Solvable potentials from below for a cosh-type well in three-dimensional hyperbolic space

(a) A particle in three-dimensional hyperbolic space of curvature −1 has H = −∇² + V with V = cosh²r (ħ²/2m = 1), where r is the distance from a fixed point. E₀ < E₁ < … are its levels among radial states. Bound the first levels from below, each by its own solvable potential, and enclose the spacing E₁ − E₀.
(b) As in (a), with V = 2 cosh²r.

Bounds are rounded outwards (lower ones down, upper ones up). Percentages and bounds on E₁ − E₀ come from the rounded numbers as printed.

(a) Here ∇²ψ = ψ″ + 2ψ′ coth r, with weight sinh²r. Put y = sech²r ∈ (0, 1], so that y′ = −2y tanh r, tanh²r = 1 − y and V = 1/y.

By the min–max principle, V ≥ V₀ + C everywhere puts each level at least C above the matching level of V₀. The best V₀ can differ for each n.

Level n = 0. The Pöschl–Teller potential V₀ = −6y has levels eₙ = 1 − (1 − 2n)² for n < 1/2, and a continuum from 1. Since
  y(V − V₀ − 39/8) = 1 − 39y/8 + 6y² = 6(y − 13/32)² + 5/512 ≥ 0
min–max gives E₀ ≥ 39/8.

Level n = 1. The Pöschl–Teller potential V₀ = −20y has levels eₙ = 1 − (3 − 2n)² for n < 3/2, and a continuum from 1. Since
  y(V − V₀ − 44/5) = 1 − 44y/5 + 20y² = 20(y − 11/50)² + 4/125 ≥ 0
min–max gives E₁ ≥ 44/5.

Level n = 2. The Pöschl–Teller potential V₀ = −42y has levels eₙ = 1 − (5 − 2n)² for n < 5/2, and a continuum from 1. Since
  y(V − V₀ − 77/6) = 1 − 77y/6 + 42y² = 42(y − 11/72)² + 17/864 ≥ 0
min–max gives E₂ ≥ 77/6.

Upper bounds. The eigenvalues of H on any two-dimensional subspace, its Ritz values, lie above E₀ and E₁ in turn. Take φ = sech³r and the orthogonal χ = (y − 4/7)φ. Matrix elements are taken as (g, Hh) = ∫(g′h′ + Vgh). Averaging over the normalized φ², ⟨yⁿ⁺¹⟩/⟨yⁿ⟩ = 2(n + 2)/(2n + 7), so ⟨1/y⟩ = 5/2, ⟨y⟩ = 4/7, ⟨y²⟩ = 8/21 and ⟨y³⟩ = 64/231. Then
  (φ, Hφ) = ⟨1/y + 9 − 9y⟩ = 5/2 + 9 − 36/7 = 89/14
  (φ, Hχ) = ⟨−4/(7y) − 29/7 + 141y/7 − 15y²⟩ = −10/7 − 29/7 + 564/49 − 40/7 = 11/49
  (χ, Hχ) = ⟨16/(49y) + 88/49 − 935y/49 + 295y²/7 − 25y³⟩ = 40/49 + 88/49 − 3740/343 + 2360/147 − 1600/231 = 3156/3773
  ‖χ‖² = ⟨16/49 − 8y/7 + y²⟩ = 16/49 − 32/49 + 8/21 = 8/147
The Ritz values solve (E − 89/14)(E − 2367/154) = 363/392, so E₀ ≤ 239/22 − √((347/77)² + 363/392) < 6.3 and E₁ ≤ 239/22 + √((347/77)² + 363/392) < 15.5.

So 4.8 ≤ E₀ ≤ 6.3 and 8.8 ≤ E₁ ≤ 15.5, which gives 2.5 ≤ E₁ − E₀ ≤ 10.7. Numerically (not certified) the levels are 5.97, 13.19 and 22.22, so the lower bounds 4.8, 8.8 and 12.8 miss by 16%, 61% and 130% of the first spacing.

(b) Put y = sech²r ∈ (0, 1], so that y′ = −2y tanh r, tanh²r = 1 − y and V = 2/y.

Level n = 0. The Pöschl–Teller potential V₀ = −35y/4 has levels eₙ = 1 − (3/2 − 2n)² for n < 3/4, and a continuum from 1. Since
  y(V − V₀ − 25/3) = 2 − 25y/3 + 35y²/4 = (35/4)(y − 10/21)² + 1/63 ≥ 0
min–max gives E₀ ≥ −5/4 + 25/3 = 85/12.

Level n = 1. The Pöschl–Teller potential V₀ = −20y has levels eₙ = 1 − (3 − 2n)² for n < 3/2, and a continuum from 1. Since
  y(V − V₀ − 25/2) = 2 − 25y/2 + 20y² = 20(y − 5/16)² + 3/64 ≥ 0
min–max gives E₁ ≥ 25/2.

Level n = 2. The Pöschl–Teller potential V₀ = −42y has levels eₙ = 1 − (5 − 2n)² for n < 5/2, and a continuum from 1. Since
  y(V − V₀ − 91/5) = 2 − 91y/5 + 42y² = 42(y − 13/60)² + 17/600 ≥ 0
min–max gives E₂ ≥ 91/5.

Upper bounds. Take φ = (sech r)^(7/2) and the orthogonal χ = (y − 5/8)φ. Averaging over the normalized φ², ⟨yⁿ⁺¹⟩/⟨yⁿ⟩ = (2n + 5)/(2(n + 4)), so ⟨1/y⟩ = 2, ⟨y⟩ = 5/8, ⟨y²⟩ = 7/16 and ⟨y³⟩ = 21/64. Then
  (φ, Hφ) = ⟨2/y + 49/4 − 49y/4⟩ = 4 + 49/4 − 245/32 = 275/32
  (φ, Hχ) = ⟨−5/(4y) − 181/32 + 861y/32 − 77y²/4⟩ = −5/2 − 181/32 + 4305/256 − 539/64 = 61/256
  (χ, Hχ) = ⟨25/(32y) + 585/256 − 6873y/256 + 869y²/16 − 121y³/4⟩ = 25/16 + 585/256 − 34365/2048 + 6083/256 − 2541/256 = 1851/2048
  ‖χ‖² = ⟨25/64 − 5y/4 + y²⟩ = 25/64 − 25/32 + 7/16 = 3/64
The Ritz values solve (E − 275/32)(E − 617/32) = 3721/3072, so E₀ ≤ 223/16 − √((171/32)² + 3721/3072) < 8.5 and E₁ ≤ 223/16 + √((171/32)² + 3721/3072) < 19.4.

So 7.0 ≤ E₀ ≤ 8.5 and 12.5 ≤ E₁ ≤ 19.4, which gives 4.0 ≤ E₁ − E₀ ≤ 12.4. Numerically (not certified) the levels are 8.26, 17.40 and 28.57, so the lower bounds 7.0, 12.5 and 18.2 miss by 14%, 54% and 113% of the first spacing.